Which of P, Q, G, T1 and T2 are needed: 3 electrons in 5 orbitals of VH⁺

VH⁺. It lies along z. We keep 3 electrons in 5 localized ROHF/def2-TZVP orbitals of the doublet, and freeze the other 20. Filled in the mean field: 1 = dyz(V). Half filled: 2 = d(V). Empty: 3 = sd(V), 4 = dxy(V), 5 = dxz(V).

H = Σ h_pq E_pq + ½ Σ (pq|rs)(E_pq E_rs − δ_qr E_ps), where E_pq = a_p†a_q + b_p†b_q, and a and b annihilate up and down electrons. Our bounds are for this finite model, defined by these rounded integrals, with h_pq = h_qp, (pq|rs) = (qp|rs) = (rs|pq) and all others zero. All energies are in millihartree.
h11 = −2028, h22 = −2041, h33 = −1732, h44 = −1995, h55 = −1985, h23 = 49
(11|11) = 715, (11|22) = 658, (11|33) = 554, (11|44) = 644, (11|55) = 644, (22|22) = 728, (22|33) = 536, (22|44) = 669, (22|55) = 661, (33|33) = 481, (33|44) = 528, (33|55) = 524, (44|44) = 680, (44|55) = 628, (55|55) = 680
(12|12) = 31, (13|13) = 12, (14|14) = 27, (15|15) = 26, (23|23) = 24, (24|24) = 17, (25|25) = 22, (34|34) = 24, (35|35) = 17, (45|45) = 26
(11|23) = −25, (22|23) = −22, (33|23) = −20, (44|23) = −29, (55|23) = −7
(12|13) = −1, (12|45) = −13, (13|45) = 1, (14|25) = 9, (14|35) = −8, (15|24) = 6, (15|34) = 12, (24|34) = 5, (25|35) = −6

We want the energy E of the lowest doublet to within 7. In which order should the standard conditions be added, and which make others redundant? The variational 2-RDM (two-electron reduced density matrix) lower bound, or bootstrap, is a semidefinite program. Its unknowns are the one- and two-body moments (expectation values), and it minimizes ⟨H⟩ under conditions that the true state meets. The moments that it finds, the minimizer, need not be those of any state. They can be taken real, and averaged over spin rotations and the changes of orbitals' signs that leave H unchanged. For an open shell, averaging over rotations makes the program smaller but the bound weaker. They obey the sum rules ⟨N⟩ = 3, ⟨E_pq N⟩ = 3⟨E_pq⟩ and ⟨S²⟩ = ¾. The usual conditions are ⟨O†O⟩ ≥ 0 for every O that removes two electrons (the P condition), adds two (Q) or moves one (G), and each splits into a singlet and a triplet block by the spin of O. We start with Q alone. We leave aside doublet T2, which is by far the largest block. At each step we try several further conditions, and keep the cheapest that meets the target, or else the cheapest that gains at least two thirds as much as the best.

For orbital 1, say, α1 = a1†a1, β1 = b1†b1, α1′ = 1 − α1, n1 = E11, m1 = 2 − n1, q1 = n1 − 1, S1 is its spin, and s1 and d1 project on single and double occupation. A configuration lists the number of electrons in each orbital. The upper bound comes from a truncated configuration-interaction (CI) trial state, here CI in the configurations 21000, 01002 and 01020, at −4110.282. Its main configurations, with their weights rounded down, are 21000 88.8%, 01020 5.8%, 01002 5.2%. We build several such states with the help of full CI, which is affordable here, and pick one with a small error. Full CI also guides the search, by showing how much is left to gain. Numbers are computed in floating point unless they are called proved. Proved bounds are rounded outwards. Unproved energies and gains can be off by 1 in their last digit, as we round them so that they add up. Working uses the printed numbers, an expectation value given without working uses the unrounded moments, and a 0 may be a small number rounded.

Step 1. Q alone gives −4571.398, which leaves a gap of 461.116. We show a few of the moments, rounded, in units of 10⁻³. We mostly pick ones that differ a lot from the trial state's, or that a test below depends on.
moment | meaning | trial state | minimizer
d3 | sd(V) doubly occupied | 0 | −2206
q2n3 | excess electrons in d(V) times electrons in sd(V) | 0 | 7665
S1·S4 | spin correlation of dyz(V) and dxy(V) | 0 | −1034
S2·S3 | spin correlation of d(V) and sd(V) | 0 | 3375
S3·S5 | spin correlation of sd(V) and dxz(V) | 0 | −4302
E32 | an electron from d(V) to sd(V) | 0 | 248
E31E54 | electrons from dyz(V) to sd(V) and from dxy(V) to dxz(V) | 0 | −2812
Against the trial state, the minimizer changes the terms of H that move no electrons by −381.14. Among the others, it saves most on moving two electrons from dyz(V) and dxy(V) to sd(V) and dxz(V) (−73.11).

To find the numbered tests, we scan thousands of simple inequalities at the minimizer, and pick a few that it breaks, favouring short ones with a large estimated gain.

(1) This tests a diagonal element of P on sd(V), with u = a3b3.
⟨u†u⟩ = ⟨α3β3⟩ = −2206, which is impossible. The trial state gives 0.

(2) An orbital that is empty or doubly occupied acts as a spin ½ (Anderson's pseudospin), which adding a pair flips. W = ¼[(n2 − 1)(n3 − 1) − (E23² + E32²)] is a product of the pseudospins of d(V) and sd(V). It is ¼ or −¾ if neither is singly occupied, and otherwise 0. So W ≤ ¼(1 − s3).
⟨¼(1 − s3) − W⟩ = ⟨¼ + ¼ q2 − ¼ n3 + ½ d3 − ¼ q2n3 + ½ E32²⟩ = 250 + ¼(−1314) − ¼(−1206) + ½(−2206) − ¼(7665) + ½(0) ≈ −2796, which is impossible. The trial state gives 250.

Erdahl's T1 condition is ⟨O†O + OO†⟩ ≥ 0 for any sum O of products of three annihilators. The three-body terms cancel. T2 is like T1, but for products of a creator followed by two annihilators. Doublet or quartet limits O to that spin.
A condition's cost is its number of Lagrange multipliers: one for an equation or inequality, and r(r + 1)/2 for each spin block with r rows, which makes 1000 for P, Q and G. Its least eigenvalue is that of its matrix at the current minimizer, in the moments' units, with a row for each distinct product of operators. Its gain is the rise in the bound when we add it and solve again.
condition | cost | least eigenvalue | gain
singlet P | 120 | −2270 | 183.048
triplet P | 55 | −1145 | 206.467
singlet G | 325 | −5986 | 378.499
triplet G | 325 | −2659 | 225.451
doublet T1 | 820 | −2385 | 353.381
quartet T1 | 55 | −1260 | 124.900
quartet T2 | 1275 | −3676 | 427.914
We keep singlet G, and the gap falls to 82.617.

Step 2.
moment | meaning | trial state | minimizer
d3 | sd(V) doubly occupied | 0 | 305
n3n4 | electrons in sd(V) times electrons in dxy(V) | 0 | −394
S2·S3 | spin correlation of d(V) and sd(V) | 0 | −568
S3·S4 | spin correlation of sd(V) and dxy(V) | 0 | −446
E43² | a pair from sd(V) to dxy(V) | 0 | −997

(3) The spin of dxy(V) can couple to sd(V) only while that holds one electron, and S3·S4 is −¾ in a singlet and ¼ in a triplet. So S3·S4 ≥ −¾ s3.
⟨¾ s3 + S3·S4⟩ = ¾(−1019) + (−446) ≈ −1210, which is impossible. The trial state gives 0.

(4) This tests the spins and occupations of sd(V) and dxy(V) with the P operators u = a3b4 and v = b3a4.
⟨u†u⟩ = ⟨α3β4⟩ = 50
⟨v†v⟩ = ⟨β3α4⟩ = 50
⟨u†v⟩ = ⟨−a3†b4†b3a4⟩ = −297
For O = u + v, ⟨O†O⟩ = 50 + 50 + 2(−297) = −494, which is impossible. The trial state gives 0.

condition | cost | least eigenvalue | gain
singlet P | 120 | −546 | 28.215
triplet P | 55 | −264 | 19.308
triplet G | 325 | −751 | 23.358
doublet T1 | 820 | −276 | 18.474
quartet T1 | 55 | 59 | 0.000
quartet T2 | 1275 | −1006 | 50.632
The last addition has cut the gain of quartet T1 from 124.900 to 0.000. We keep quartet T2, and the gap falls to 31.985.

Step 3.
moment | meaning | trial state | minimizer
d3 | sd(V) doubly occupied | 0 | −55
m1 | holes in dyz(V) | 223 | 1046
s2 | d(V) singly occupied | 1000 | 666
E21² | a pair from dyz(V) to d(V) | 0 | −232
E43² | a pair from sd(V) to dxy(V) | 0 | −50

(5) This tests the amplitude for moving a pair from sd(V) to dxy(V) with the P operators u = a3b3 and v = a4b4.
⟨u†u⟩ = ⟨α3β3⟩ = −55, which is already impossible
⟨v†v⟩ = ⟨α4β4⟩ = 58
⟨u†v⟩ = ⟨a4†b4†b3a3⟩ = −25
For O = 4u + v, ⟨O†O⟩ = 16(−55) + 58 + 8(−25) = −1022, which is impossible. The trial state gives 59.

(6) This tests the amplitude for moving a pair from dyz(V) to d(V) with the T2 operators u = b3†a1b1, v = b3†a2b2 and w = b3†a5b5, writing (u,v) for ⟨u†v + vu†⟩.
(u,u) = ⟨α1β1β3′ + α1′β1′β3⟩ = ⟨1 − α1′ − β1′ − β3 + α1′β1′ + α1′β3 + β1′β3⟩ = 1000 − 523 − 523 − 99 + 118 + 12 + 112 = 97
(v,v) = ⟨α2β2β3′ + α2′β2′β3⟩ = ⟨β3 + α2β2 − α2β3 − β2β3⟩ = 99 + 101 − 69 − 51 = 80
(w,w) = ⟨β3′α5β5 + β3α5′β5′⟩ = ⟨β3 − β3α5 − β3β5 + α5β5⟩ = 99 − 41 − 19 + 34 = 73
(u,v) = ⟨a2†b2†b1a1⟩ = −116
(u,w) = ⟨a5†b5†b1a1⟩ = −74
(v,w) = ⟨a5†b5†b2a2⟩ = −106
For O = u + v + w, (O,O) = 97 + 80 + 73 + 2(−116) + 2(−74) + 2(−106) = −342, which is impossible. The trial state gives 508.

condition | cost | least eigenvalue | gain
singlet P | 120 | −178 | 8.136
triplet P | 55 | −47 | 3.849
triplet G | 325 | −1.0 | 0.001
doublet T1 | 820 | −85 | 2.823
quartet T1 | 55 | 124 | 0.000
We keep singlet P, and the gap falls to 23.849.

Step 4.
moment | meaning | trial state | minimizer
m1 | holes in dyz(V) | 223 | 900
s2 | d(V) singly occupied | 1000 | 592
m1n3 | holes in dyz(V) times electrons in sd(V) | 0 | 300
E21² | a pair from dyz(V) to d(V) | 0 | −241
E21E54 | electrons from dyz(V) to d(V) and from dxy(V) to dxz(V) | 0 | 266
Against the trial state, the minimizer changes the terms of H that move no electrons by +0.77. Among the others, it saves most on moving two electrons from dyz(V) and dxy(V) to d(V) and dxz(V) (−8.85), then a pair from dyz(V) to d(V) (−7.47), then two electrons from dyz(V) and d(V) to dxy(V) and dxz(V) (−6.72).

T2′ extends T2 by letting each of its two squares add its own single annihilators, on any of the same orbitals, to O.
(7) This tests the amplitude for moving a pair from dyz(V) to d(V) with the T2′ operators u = b2†a1b1, v = α1a2 and w = β1′a2.
(u,u) = ⟨α1β1β2′ + α1′β1′β2⟩ = ⟨1 − α1′ − β1′ − β2 + α1′β1′ + α1′β2 + β1′β2⟩ = 1000 − 450 − 450 − 415 + 54 + 128 + 211 = 78
(v,v) = ⟨α1α2 + α1α2′⟩ = ⟨1 − α1′⟩ = 1000 − 450 = 550
(w,w) = ⟨β1′α2 + β1′α2′⟩ = ⟨β1′⟩ = 450
(u,v) = ⟨a2†b2†b1a1⟩ = −120
(u,w) = ⟨−a2†b2†b1a1⟩ = 120
(v,w) = ⟨β1′ − α1′β1′⟩ = 450 − 54 = 396
For O = 3u + 2v − 2w, (O,O) = 9(78) + 4(550) + 4(450) + 12(−120) − 12(120) − 8(396) = −1346, which is impossible. The trial state gives 8500.

(8) This tests the amplitude for moving two electrons from dyz(V) and sd(V) to dxy(V) and dxz(V) with the P operators u = a1a3 and v = a4a5.
⟨u†u⟩ = ⟨α1α3⟩ = ⟨α3 − α1′α3⟩ = 89 − 96 = −7, which is already impossible
⟨v†v⟩ = ⟨α4α5⟩ = 19
⟨u†v⟩ = ⟨a4†a5†a3a1⟩ = 40
For O = 3u − 2v, ⟨O†O⟩ = 9(−7) + 4(19) − 12(40) = −467, which is impossible. The trial state gives 0.

condition | cost | least eigenvalue | gain
triplet P | 55 | −42 | 4.018
triplet G | 325 | 28 | 0.000
doublet T1 | 820 | −81 | 1.309
quartet T1 | 55 | 108 | 0.000
We keep triplet P, and the gap falls to 19.831.

Step 5.
moment | meaning | trial state | minimizer
m1 | holes in dyz(V) | 223 | 861
m1n5 | holes in dyz(V) times electrons in dxz(V) | 211 | 657
S4·S5 | spin correlation of dxy(V) and dxz(V) | 0 | −249
E21² | a pair from dyz(V) to d(V) | 0 | −176
E41E52 | electrons from dyz(V) to dxy(V) and from d(V) to dxz(V) | 0 | −390

(9) This tests the amplitude for moving a pair from dyz(V) to d(V) with the T1 operators u = a1b1a5 and v = a2b2a5.
(u,u) = ⟨α1β1α5 + α1′β1′α5′⟩ = ⟨α5 + α1′β1′ − α1′α5 − β1′α5⟩ = 246 + 35 − 164 − 165 = −48, which is already impossible
(v,v) = ⟨α2β2α5 + α2′β2′α5′⟩ = ⟨1 − α2 − β2 − α5 + α2β2 + α2α5 + β2α5⟩ = 1000 − 426 − 426 − 246 + 109 + 36 + 46 = 93
(u,v) = ⟨a2†b2†b1a1⟩ = −88
For O = 2u + v, (O,O) = 4(−48) + 93 + 4(−88) = −451, which is impossible. The trial state gives 236.

(10) W = ¼[(n1 − 1)(n2 − 1) − (E12² + E21²)] is a product of the pseudospins of dyz(V) and d(V). It is ¼ or −¾ if neither is singly occupied, and otherwise 0. So W ≤ ¼(1 − s2).
⟨¼(1 − s2) − W⟩ = ⟨¼ − ¼ q2 − ¼ s2 + ¼ m1q2 + ½ E21²⟩ = 250 − ¼(−148) − ¼(634) + ¼(−339) + ½(−176) ≈ −44, which is impossible. The trial state gives 0.

condition | cost | least eigenvalue | gain
triplet G | 325 | −0.11 | 0.000
doublet T1 | 820 | −108 | 4.528
quartet T1 | 55 | 116 | 0.000
The last addition has raised the gain of doublet T1 from 1.309 to 4.528. We keep doublet T1, and the gap falls to 15.303.

We stop here, at our limit of five steps.

The bound falls short of the target.

We are left with singlet Q, triplet Q, singlet G, quartet T2, singlet P, triplet P and doublet T1, which cost 2770 and leave 15.303. For comparison, P, Q and G leave 26.924, and all nine blocks leave 15.303. Adding all of T2′ to those, at a cost of 10455, would leave 8.735.

For the member of the multiplet with Sz = S, which S₊ annihilates, instead of the average over rotations, P, Q and G alone would cost 2795 and leave an energy gap of 13.780.

For the conditions that we kept, the Lagrange multipliers write H as a constant plus terms with nonnegative expectation values (a sum-of-squares certificate, too long to print). Rounding them and the trial state, checking in exact arithmetic and rounding the result outwards proves −4125.585 ≤ E ≤ −4110.282.
Evaluating the certificate in the trial state shows where the remaining gap is, rounded so as to add up: 1.470 in singlet G, 11.230 in quartet T2, 0.481 in singlet P, 1.382 in triplet P and 0.740 in doublet T1. The other conditions have under 0.001 each. Full CI gives −4112.006, so 1.724 of the gap is the trial state's own error.